Inner projections for two electrons on a sphere around a magnetic monopole, with screened Coulomb repulsion

Two electrons on a sphere that is pierced evenly by two flux quanta have H = ½(π₁² + π₂²) + V, with V = 5/(0.25r + r³) along the chord r, for unit radius. The π are kinetic momenta, every Landau level is kept, and there is no Zeeman term. E is the second level with total angular momentum 0, whose states are spatially symmetric.

Bounds are rounded outwards (lower ones down, upper ones up). Gaps come from the printed numbers.

Write the state as f(r) times the free state in the lowest Landau level. On f, H = 1 + K + V, and means ⟨…⟩ have the weight r⁵ on [0, 2]. Here Krᵏ = ¼k(k + 6) rᵏ − k(k + 4) rᵏ⁻², so Kr = −5/r + (7/4)r and Kr² = −12 + 4r². Its levels are 0, 4, 10, 18, … ⟨Krᵏ⟩ = 0 and ⟨r⟩ = 12/7 give ⟨r⁻¹⟩ = 3/5, ⟨r²⟩ = 3, ⟨r³⟩ = 16/3, ⟨r⁴⟩ = 48/5, ⟨r⁵⟩ = 192/11, ⟨r⁶⟩ = 32 and ⟨r⁷⟩ = 768/13.

Schwarz's inequality gives V ≥ |g⟩⟨g|/⟨g²/V⟩ for any g. Choosing g = (K − ε)f makes this weaker repulsion solvable: it lifts as many of K's levels above ε as the quadratic form G = ⟨fg⟩ + ⟨g²/V⟩ has negative directions. Try f = 1 − (1/3)r², with Kf = 4 − (4/3)r² and 1/V = (0.25r + r³)/5:
⟨f²⟩ = ⟨1 − (2/3)r² + (1/9)r⁴⟩ = 1 − 2 + 16/15 = 1/15
⟨(0.25r + r³)f²⟩ = ⟨(1/4)r + (5/6)r³ − (23/36)r⁵ + (1/9)r⁷⟩ = 3/7 + 40/9 − 368/33 + 256/39 = 2573/9009.
So G = (2573/45045)(ε − 4)² − (1/15)(ε − 4), negative from 4.000 to 5.167. Hence E − 1 ≥ 5.167.

At ε = 5.876, one of two levels must be lifted:
f = 1 − 3.75r + 1.79r²
g = 18.75/r − 27.356 + 15.4725r − 3.35804r²
⟨fg⟩ ≈ −0.37292436
⟨g²/V⟩ ≈ 0.37292225.
G ≈ −0.00000211 < 0, so E − 1 ≥ 5.876. Bazley's projection on 2, 3, 4, 8 and 16 of K's eigenfunctions gives 5.425, 5.822, 5.889, 5.90699 and 5.9071498.

Building f from the first n of 1, r, r², …, with Rayleigh–Ritz in the same, encloses E − 1. Gaps are relative to V's shift of this level, about 1.91.
n | lower | upper | gap | time
3 | 5.876 | 5.917 | 2.1% | 10 ms
4 | 5.90643 | 5.90737 | 0.049% | 20 ms
6 | 5.907136 | 5.907154 | 0.00094% | 20 ms
8 | 5.90715147 | 5.90715164 | 8.9×10⁻⁶% | 40 ms
12 | 5.90715161109 | 5.90715161122 | 6.8×10⁻⁹% | 80 ms
So 6.90715161109 ≤ E ≤ 6.90715161122.